Weighted Anderson clusters for a spin-(1, ½, ½, ½) Heisenberg strip with four sites, one pentagon and one pendant spin per cell

Each cell n ∈ ℤ has spins aₙ, bₙ, cₙ and dₙ of lengths 1, ½, ½ and ½ (ħ = 1), and

H = Σₙ [aₙ·bₙ + aₙ·dₙ + dₙ·aₙ₊₁ + bₙ·cₙ + bₙ·bₙ₊₁].

Bound the ground-state energy per cell, e, by sharing each coupling among its copies in a finite cluster, equally and then optimally.

Gaps come from the printed, rounded bounds.

If the translates of K add up to H, then e is at least K's lowest level. All bounds are verified and rounded outwards. On the consecutive sites a₁, b₁, c₁, d₁, a₂, b₂ (written a₁…b₂), equal shares give

K = (1/2) (a₁·b₁ + a₂·b₂) + a₁·d₁ + d₁·a₂ + b₁·c₁ + b₁·b₂.

The sectors of K begin at −2.429 for total spin 0 (6 multiplets), −2.8523 for 1 (13), −2.498 for 2 (11), −0.573 for 3 (5) and 2 for 4 (1). So e ≥ −2.853.

The lowest multiplet has ⟨a₁·b₁⟩ = −0.27 and ⟨a₂·b₂⟩ = −0.89. To first order, moving part of a positive coupling to a copy with a higher mean raises the level. Optimizing and rounding gives

K = 0.75 a₁·b₁ + 0.25 a₂·b₂ + a₁·d₁ + d₁·a₂ + b₁·c₁ + b₁·b₂.

The sectors of K begin at −2.379 for total spin 0, −2.7314 for 1, −2.695 for 2, −0.623 for 3 and 2 for 4. So e ≥ −2.732. This cluster's −2.723 in the table below uses the shares before rounding.

Matrix-product states of bond dimension χ give e ≤ −2.308 (χ = 2), −2.519 (χ = 4), −2.561 (χ = 8), −2.568 (χ = 16) and −2.569 (χ = 32 to 48). For 10 of the 20 clusters tried, picked by their results, the table has the lower bound with equal shares, that level's total spin, and the bound with optimized shares. A gap is the distance to −2.569 as a fraction of |e| ≈ 2.569.

cluster | spins | states | equal shares | total spin | gap | optimized | gap | time
a₁…b₂ | 6 | 144 | −2.853 | 1 | 11% | −2.723 | 6.0% | 0.05 s
a₁…c₂ | 7 | 288 | −2.703 | 3/2 | 5.2% | −2.703 | 5.2% | 0.02 s
a₁…d₂ | 8 | 576 | −2.843 | 1 | 11% | −2.702 | 5.2% | 0.1 s
b₁…a₃ | 8 | 576 | −3.050 | 1 | 19% | −2.942 | 15% | 0.07 s
c₁…b₃ | 8 | 576 | −3.028 | degenerate | 18% | −2.723 | 6.0% | 0.09 s
d₁…c₃ | 8 | 576 | −2.843 | 1 | 11% | −2.702 | 5.2% | 0.1 s
a₁…a₃ | 9 | 1728 | −2.707 | 2 | 5.4% | −2.686 | 4.6% | 0.2 s
a₁…b₃ | 10 | 3456 | −2.753 | 3/2 | 7.2% | −2.623 | 2.1% | 0.3 s
a₁…c₃ | 11 | 6912 | −2.657 | 2 | 3.4% | −2.621 | 2.0% | 0.6 s
d₁…c₄ | 12 | 13824 | −2.720 | 3/2 | 5.9% | −2.619 | 1.9% | 1 s

So −2.619 ≤ e ≤ −2.569. The lower bound comes from the row d₁…c₄, whose shares are listed below. The cluster b₁…a₃, which cuts a₁·b₁, a₁·d₁, b₀·b₁ on the left and a₃·b₃, a₃·d₃, b₂·b₃ on the right, leaves an optimized gap of 0.373, which is 2.8 times the 0.133 of d₁…c₃, which cuts a₁·d₁, b₁·b₂ on the left and a₃·d₃, b₃·b₄ on the right. On a₁…a₃ optimizing gains 0.021. With the rest kept equal, reweighting aₙ·bₙ alone recovers 7% of the unrounded gain; aₙ·dₙ alone, 10%; dₙ·aₙ₊₁ alone, 47%; bₙ·cₙ alone, 7% (separate gains need not add up).

On d₁…c₄, the rounded shares below, listed from left to right, prove e ≥ −2.619. At the optimum, some state of the lowest level gives all copies of a term one mean. The means are uncertified.

term | copies' means at equal shares | new shares | common mean at the optimum | trial state
aₙ·bₙ | −0.46, −0.40, −0.71 | 0.16, 0.69, 0.15 | −0.577 | −0.575
aₙ·dₙ | −0.83, −0.83 | 0.46, 0.54 | −0.702 | −0.685
dₙ·aₙ₊₁ | −0.93, −0.48, −0.55 | 0.03, 0.54, 0.43 | −0.686 | −0.685
bₙ·cₙ | −0.57, −0.53, −0.45 | 0.11, 0.77, 0.12 | −0.522 | −0.543
bₙ·bₙ₊₁ | −0.23, −0.17 | 0.5, 0.5 | −0.131 | −0.082

With coupling J on bₙ·bₙ₊₁, the cluster a₁…b₂ has these rounded best shares. The upper bounds use χ ≤ 16.

J | equal-share bound | shares of aₙ·bₙ | e ≥ | e ≤
0.25 | −2.799 | 0.9, 0.1 | −2.664 | −2.567
0.5 | −2.79601 | 0.88, 0.12 | −2.653 | −2.556
1.5 | −3.012 | 0.7, 0.3 | −2.922 | −2.638
2 | −3.262 | 0.65, 0.35 | −3.203 | −2.759